Spectral gap of a quantum graph with 13 vertices and 16 wires

The wires are AB, BC, BE, DJ, EF, GI, GK, HI, HL of length 1; AC, AD, CF, DE, EG, FH, IM of length 3. The Hamiltonian is −d²/dx², with ψ continuous and outgoing slopes that add up to zero at each vertex, so λ₁ = 0. Bound the gap λ₂. Does deleting a wire raise it or lower it?

Bounds are rounded outwards (lower ones down, upper ones up). Percentages and ratios come from the printed bounds.

Cutting DJ, GK, HL or IM disconnects the graph, so rearrangement compares it only with an interval of the same length 30 (Nicaise): λ₂ ≥ π²/900 ≥ 0.0109.

From above, take ψ linear on each wire, with A = −5, B = −4, C = −4, D = −6, E = −2, F = −1, G = 6, H = 6, I = 7, J = −6, K = 6, L = 6, M = 10.

wire | ℓ | ∫ψ′² | ∫ψ | ∫ψ²
AB | 1 | 1 | −9/2 | 61/3
AC | 3 | 1/3 | −27/2 | 61
AD | 3 | 1/3 | −33/2 | 91
BC | 1 | 0 | −4 | 16
BE | 1 | 4 | −3 | 28/3
CF | 3 | 3 | −15/2 | 21
DE | 3 | 16/3 | −12 | 52
DJ | 1 | 0 | −6 | 36
EF | 1 | 1 | −3/2 | 7/3
EG | 3 | 64/3 | 6 | 28
FH | 3 | 49/3 | 15/2 | 31
GI | 1 | 1 | 13/2 | 127/3
GK | 1 | 0 | 6 | 36
HI | 1 | 1 | 13/2 | 127/3
HL | 1 | 0 | 6 | 36
IM | 3 | 3 | 51/2 | 219
all | 30 | 173/3 | −9/2 | 2231/3

With its mean removed, λ₂ ≤ (173/3)/(2231/3 − (−9/2)²/30) = 6920/89159 ≤ 0.07762.

On all such functions, ∫ψ′² − 0.075∫ψ² has the diagonal (1.492, 2.925, 1.492, 1.492, 2.467, 1.492, 2.208, 2.208, 2.208, 0.975, 0.975, 0.975, 0.2583) and the off-diagonals −1.0125 for ℓ = 1 and −0.3708 for ℓ = 3. Of its pivots 1.49, 2.24, 0.685, 1.29, 1.17, −0.367, 2.62, 2.51, 1.53, 0.902, 0.374, 0.300, 0.012, one is negative, so these functions' gap exceeds 0.075. The rest of a general ψ vanishes at the vertices, adds its energy without a cross term, and costs at least π²/9. By Cauchy–Schwarz, 1/λ₂ ≤ 1/0.075 + 9/π², so λ₂ ≥ 0.07019. Dividing the wires into equal elements, the same two arguments give:

length | nodes | lower | upper | width/upper | time
1 | 27 | 0.07373 | 0.07430 | 0.77% | 1 ms
1/2 | 57 | 0.07381 | 0.07396 | 0.20% | 3 ms
1/4 | 117 | 0.073831 | 0.073866 | 0.047% | 9 ms
1/8 | 237 | 0.0738359 | 0.0738447 | 0.012% | 60 ms

On a wire of length ℓ, a solution of energy k² is fixed by its end values, which allows an exact count. The number of levels below k² is Σ⌊kℓ/π⌋ plus the number of negative Gaussian pivots of the vertex matrix with diagonal Σ cot kℓ and off-diagonals −1/sin kℓ.

Here every kℓ is below π, so only the pivots count.

k | pivots, A to M | count
0.27173 | 5.47, 8.23, 2.49, 4.71, 4.22, −1.62, 9.41, 9.07, 5.54, 3.15, 1.37, 1.08, 9.1×10⁻⁶ | 1
0.27174 | 5.47, 8.23, 2.49, 4.71, 4.22, −1.62, 9.41, 9.07, 5.54, 3.15, 1.37, 1.08, −0.00014 | 2

The count alone gives 0.0738371 ≤ λ₂ ≤ 0.0738427, and its lower bound is 6.8 times the first one.

Deleting a wire removes both a connection and some length. The same count is repeated for each wire that lies on a loop.

deleted | trial ψ at its vertices | new λ₂ ≥ | new λ₂ ≤ | change of midpoint
EG | −2, 6 | 0.039705 | 0.039706 | −46%
FH | −1, 6 | 0.043630 | 0.043631 | −41%
DE | −6, −2 | 0.064376 | 0.064377 | −13%
CF | −4, −1 | 0.068127 | 0.068128 | −7.7%
BE | −4, −2 | 0.057936 | 0.057937 | −22%
AB | −5, −4 | 0.068343 | 0.068344 | −7.4%
AC | −5, −4 | 0.079290 | 0.079291 | +7.4%
AD | −5, −6 | 0.083327 | 0.083328 | +13%
EF | −2, −1 | 0.066420 | 0.066421 | −10%
GI | 6, 7 | 0.046705 | 0.046706 | −37%
HI | 6, 7 | 0.051533 | 0.051534 | −30%
BC | −4, −4 | 0.075019 | 0.075020 | +1.6%

Among these, the largest rise is 13%, for AD, and the largest fall is 46%, for EG.